Is there a bond in the 13qφ state of LiH³⁺?

An electron in ℝ³ has H = −½Δ − 3/r_A − 1/r_B in atomic units, with A and B fixed R apart. In ξ = (r_A+r_B)/R and η = (r_B−r_A)/R, the level that becomes 13q in the united atom, 13qφ, has axial angular momentum m = 3, no node in ξ and 9 nodes in η. With its energy E(R), does W = E + 3/R have a well, or dip under its limit at infinite R?

Bounds are rounded outwards (lower ones down, upper ones up), with the well's depth rounded down and distances after "good to" up. The percentage comes from the printed numbers.

The levels 4fφ, 5gφ, … differ only in η nodes and never cross. At large R the first 9 go to A's n = 4 to 11 and B's n = 4, so 13qφ ends at −1/32 on A (in a tie B's state is lower, as it feels the larger neighbour), with n = 12 and parabolic numbers n₁ = 0, n₂ = 8. There W ≈ −1/32 + 2/R − 48/R² − 1928/R³ (uncertified), which repels at long range through the charges 1 and 2 of the fragments.

With E = −2p²/R², 2r_Ar_B(H−E) is the sum of X = −∂(ξ²−1)∂ + 9/(ξ²−1) + p²(ξ²−1) − 4Rξ on ξ > 1 and Y = −∂(1−η²)∂ + 9/(1−η²) + p²(1−η²) − 2Rη on |η| < 1. X's lowest eigenvalue α and Y's tenth β grow with p and cancel at the level, so 13qφ lies above a trial energy exactly when α + β > 0 there. On Laguerre and Legendre series, X and Y are diagonal plus a sum of squares. Dropping the squares beyond a cut gives exact floors under α and β, and zeroing the coefficients beyond it gives ceilings.
An uncertified scan of the curve suggests three distances, and their energies the trial value W = −0.0218, where p² = 1.5R + 0.0109R²:
R = 100, p² ≈ 259.00: α ≥ −325 and β ≥ 326, so α + β ≥ 1.
R = 120, p² ≈ 336.96: α ≤ −389 and β ≤ 388, so α + β ≤ −1.
R = 140, p² ≈ 423.64: α ≥ −454 and β ≥ 456, so α + β ≥ 2.
So W is under −0.0218 at 120 but above it at 100 and 140, and has a minimum between. Shorter cuts at N Laguerre and L Legendre terms show how many that takes:
N | L | W(100) ≥ | W(120) ≤ | W(140) ≥ | well? | time
2 | 15 | −0.03813 | −0.01834 | −0.09509 | undecided | 10 ms
2 | 17 | −0.03485 | −0.02010 | −0.06168 | undecided | 10 ms
3 | 19 | −0.02500 | −0.02151 | −0.04166 | undecided | 20 ms
3 | 21 | −0.02248 | −0.02191 | −0.03360 | undecided | 20 ms
3 | 24 | −0.02179 | −0.02202 | −0.02202 | undecided | 20 ms
4 | 27 | −0.02151 | −0.02204 | −0.02137 | yes | 20 ms

Closer triples narrow it. W(112) is at least 2.4×10⁻⁵ under W(110) and 5.3×10⁻⁶ under W(114). W(112.6) is at least 1.2×10⁻⁷ under W(112.4) and 1.5×10⁻⁷ under W(112.8). So a minimum lies within 0.2 of 112.6, where W ≤ −0.02218.

Here are more enclosures along 13qφ. The kinetic energy T, and W's slope, which the virial theorem gives as −(W+T)/R from unrounded values, are uncertified.
R | E | W + 1/32 | T | slope
68 | [−0.0551, −0.0550] | [0.0202, 0.0204] | 0.0555 | −0.00065
90 | [−0.0533, −0.0532] | [0.0112, 0.0114] | 0.0394 | −0.00022
112 | [−0.0490, −0.0489] | [0.0090, 0.0092] | 0.0227 | −4.2×10⁻⁶
152 | [−0.0409, −0.0408] | [0.0100, 0.0102] | 0.0218 | −4.3×10⁻⁶
180 | [−0.0388, −0.0387] | [0.0091, 0.0093] | 0.0285 | −3.6×10⁻⁵
280 | [−0.0356, −0.0355] | [0.0063, 0.0065] | 0.0304 | −2.0×10⁻⁵

To cover the gaps between these points, note that the product RE falls as R grows, with slope −T. So a floor under E at R keeps W ≥ −0.023 inwards as far as (RE + 3)/(−0.023):
E(152) ≥ −0.0409 gives RW ≥ −3.2168, good to 140.
E(140) ≥ −0.0428 gives RW ≥ −2.992, good to 130.1.
E(130.1) ≥ −0.0448 gives RW ≥ −2.82848, good to 123.
E(123) ≥ −0.0464 gives RW ≥ −2.7072, good to 117.8.
E(117.8) ≥ −0.04758 gives RW ≥ −2.604924, good to 113.3.
E(113.3) ≥ −0.04867 gives RW ≥ −2.514311, good to 109.4.
E(109.4) ≥ −0.04958 gives RW ≥ −2.424052, good to 105.4.
E(105.4) ≥ −0.0505 gives RW ≥ −2.3227, good to 101.
E(101) ≥ −0.0514 gives RW ≥ −2.1914, good to 95.3.
E(95.3) ≥ −0.0524 gives RW ≥ −1.99372, good to 86.7.
E(86.7) ≥ −0.0537 gives RW ≥ −1.65579, good to 72.
E(72) ≥ −0.0551 gives RW ≥ −0.9672, good to 43.
E(43) ≥ −0.052 gives RW ≥ 0.764, good to 0.
That is 13 steps. W ≥ −0.0224 takes 26 steps (0.4 s). W ≥ −0.02222 takes 66 steps (1.1 s).

So the least W for R ≤ 152 is in [−0.02222, −0.02218], a gap of 3.8% of the depth 0.00106 that comes next. Leaving the well outwards costs at least 0.00106 hartree, as W(152) ≥ −0.02112. Its bottom is at least 0.0090 above −1/32, so this well is only metastable.